Boundary terms in a cluster bound for the periodic Anderson model on the triangular bilayer at n = 2

Spin-½ electrons move on an infinite two-dimensional lattice with sites A and B in each cell. Each site i also has a second orbital, labelled i′. Each cell's bonds, with the far end's cell offset in brackets, are of two types:
  α: A–A(1,0), B–B(1,0), A–A(0,1), B–B(0,1), A–A(1,1), B–B(1,1)
  β (between the layers): A–B
Each site has seven bonds.

  H = −Σ_bonds t T_ij + Σ_sites [U₂ d_i′ + ε′ n_i′ − v T_ii′],

with T_ij = Σ_σ (c†_iσ c_jσ + h.c.), n_i = n_i↑ + n_i↓ and d_i = n_i↑ n_i↓. Here t = 1, U₂ = 4, ε′ = −2 and v = 2. There are n = 2 electrons per site, or 4 per cell, and e is the ground-state energy per site.

Take the cluster A00 B00 A01, with sites numbered 1 to 3 in that order. Sites are named by position, so B10 is site B of cell (1,0). Which equalities between the means of equivalent operators raise its lower bound on e most, starting from equal weights?

Bounds are rounded outwards (lower ones down, upper ones up). Gaps and percentages come from the printed numbers.

Averaging a ground state over the lattice's symmetries keeps its energy and gives equivalent terms equal means. All sites are equivalent. So if a cluster operator h has the same total coefficient, for each type of term, as one cell of H − μ Σ (n_i + n_i′), then 2e − 4μ = ⟨h⟩, which is at least the lowest level λ of h over all sectors of particle number and Sᶻ. Each bound has its own best μ, and a cluster's means refer to a mixture of the lowest states of h with the right density. The cluster has the bonds α 13, β 12. Equal weights give
  h = −(4/3)(T_11′ + T_22′ + T_33′) − 6 T_13 − T_12 + (8/3)(d_1′ + d_2′ + d_3′) − (4/3)(n_1′ + n_2′ + n_3′) − μ[(2/3)(n_1 + n_1′ + n_2 + n_2′ + n_3 + n_3′)],
and e ≥ −9.4081 at μ ≈ 0.00. The largest sector has 400 states. Some of the means that should agree are (uncertified)
  d_1′ 0.037, d_2′ 0.188, d_3′ 0.040;
  T_11′ 0.509, T_22′ 1.915, T_33′ 0.529.

Upper bounds come from trial states. Uncorrelated sites, filled at random so as to minimize just the on-site terms, have energy about −5.1231. A Hartree–Fock state with no appreciable local spins and about equal densities on all sites gives e ≤ −5.7257. Separate strips holding 3/7 of the bonds, in matrix-product states of bond dimension 50, give e ≤ −5.4829. A gap is the distance from a lower bound to −5.7257, relative to the energy −5.1231 + 5.7257 = 0.6026 gained over the uncorrelated sites.

If operators F and G are equivalent in the lattice, a multiple of F − G may be added to h, and the best one forces ⟨F⟩ = ⟨G⟩. We write S_i for the spin at i, Y_ij = Σ_σ (c†_iσ c_jσ + h.c.)(n_i,−σ − n_j,−σ)² and S_ij = ½ c†_i σ c_j + h.c. (σ being the Pauli matrices). For the five types of operator whose means disagree most, among simple ones on up to three orbitals, imposing just the most violated relation gives
  Y_22′ − Y_11′, with mean 1.603: e ≥ −8.9070;
  T_22′ − T_11′, with mean 1.406: e ≥ −8.8372;
  n_1 T_22′ − n_2 T_11′, with mean 1.406: e ≥ −8.9751;
  n_1′ T_22′ − n_2′ T_11′, with mean 1.406: e ≥ −9.0137;
  n_3′ T_22′ − n_2′ T_33′, with mean 1.386: e ≥ −9.0524.
Each step below makes such trials and keeps the best, reoptimizing all coefficients. An arrow is a translation, and ~ another symmetry.
step | F | G | their sites | ⟨F⟩, ⟨G⟩ before | both after | lower bound | its rise as a share of the starting gap
1 | T_22′ | T_11′ | B00 ~ A00 | 1.915, 0.509 | 0.870 | −8.8372 | 16%
2 | S_1·S_1′ | S_2·S_2′ | A00 ~ B00 | −0.094, −0.658 | −0.093 | −8.7731 | 1.7%
3 | T_2′3 | T_23′ | B00 A01 ~ B00 A01 | −0.078, −0.390 | −0.127 | −8.7671 | 0.2%
4 | Y_22′ | Y_33′ | B00 ~ A01 | 0.799, 0.491 | 0.490 | −8.7666 | 0.01%
5 | S_3′·S_1′3 | S_1′·S_13′ | A01 A00 ~ A00 A01 | 0.425, 0.341 | 0.383 | −8.7587 | 0.2%
6 | T_33′ | T_22′ | A01 ~ B00 | 0.819, 0.791 | 0.790 | −8.7548 | 0.1%
7 | S_2′·S_3 | S_2·S_3′ | B00 A01 ~ B00 A01 | −0.006, −0.093 | −0.020 | −8.7530 | 0.05%
8 | n_3 d_2 | n_2 d_3 | A01 B00 ~ B00 A01 | 0.275, 0.247 | 0.248 | −8.7524 | 0.02%

Steps 2, 3, 4, 5, 7 and 8 bring in operators that h did not contain. Rounded to three decimals, the final certificate, at μ = 0.028, adds to h
  1.333(T_22′ − T_11′) + 0.53(S_1·S_1′ − S_2·S_2′) + 0.003(T_2′3 − T_23′) + 0.061(Y_22′ − Y_33′) + 0.787(S_3′·S_1′3 − S_1′·S_13′) + 0.506(T_33′ − T_22′) + 0.059(S_2′·S_3 − S_2·S_3′) + 0.086(n_3 d_2 − n_2 d_3).
With 0, 1, 2, … electrons the lowest levels are about 0.00, −6.84, −13.69, −15.34, −16.86, −17.617, −17.617, −17.617, −16.90, −15.42, −13.80, −6.99, −0.22. The proved minimum gives e ≥ [−17.6171 + 0.028 × 4]/2 ≥ −8.7526. A separate certificate, not shown, has less rounded coefficients, and its own minimum over all particle numbers gives −8.7524.

Optimizing the weights of H's terms imposes 8 relations and gives −8.7571. Whole families (on any orbitals, primed or not), with P_ij = c†_i↑ c†_i↓ c_j↓ c_j↑ + h.c., X_ij = Σ_σ (c†_iσ c_jσ + h.c.) n_i,−σ and R_kij = c†_k↑ c†_k↓ (c_i↓ c_j↑ + c_j↓ c_i↑) + h.c., add to that:
family | more relations | lower bound | share of that gap closed
+ X_ij | 16 | −8.7338 | 0.8%
+ S_i·S_j | 5 | −8.7394 | 0.6%
+ n_k S_i·S_j | 18 | −8.7402 | 0.6%
+ d_k S_i·S_j | 18 | −8.7408 | 0.5%
+ P_ij | 5 | −8.7412 | 0.5%
+ S_k·S_ij | 18 | −8.7414 | 0.5%
+ n_i n_j | 5 | −8.7432 | 0.5%
+ d_k T_ij | 18 | −8.7445 | 0.4%
+ n_i d_j | 16 | −8.7464 | 0.4%
+ T_ij | 3 | −8.7481 | 0.3%
+ n_k T_ij | 18 | −8.7483 | 0.3%
+ Y_ij | 5 | −8.7495 | 0.3%
+ R_kij | 18 | −8.7497 | 0.2%
+ n_k n_i n_j | 6 | −8.7497 | 0.2%
+ d_i d_j | 5 | −8.7517 | 0.2%
+ d_i | 2 | −8.7537 | 0.1%
+ the families on up to two orbitals together | 62 | −8.7291 | 0.9%
The first eight families' largest mismatches at the optimized weights are X_2′3 −0.043 against X_3′2 −0.208; S_1·S_1′ −0.092 against S_2·S_2′ −0.565; n_2 S_1·S_1′ −0.092 against n_1 S_2·S_2′ −0.565; d_2 S_1·S_1′ −0.001 against d_1 S_2·S_2′ −0.140; P_11′ 0.071 against P_22′ 0.045; S_2′·S_1′2 0.184 against S_1′·S_12′ 0.038; n_2 n_2′ 0.955 against n_1 n_1′ 0.929; d_1 T_22′ 0.193 against d_2 T_11′ 0.029.
The last row took 11 s from a warm start, and the eight chosen relations reach 97% of its gain over their starting point.

The gap 3.0034 of the best bound splits among the terms of H by the difference of their uncertified means:
term | coefficient per site | mean in the bound | in the best trial state | part of the gap
d_i′ | 4 | 0.0677 | 0.2621 | 0.778
n_i′ | −2 | 1.0000 | 1.0240 | −0.048
T_ii′ | −2 | 0.7700 | 1.7350 | −1.930
T_ij on α bonds | −3 | 1.7723 | 0.3602 | 4.236
T_ij on β bonds | −0.5 | 0.2861 | 0.3514 | −0.033

Result: −8.7291 ≤ e ≤ −5.7257, a gap of 498%. The lower bound comes from adding the families on up to two orbitals together, by a separate certificate that is not shown.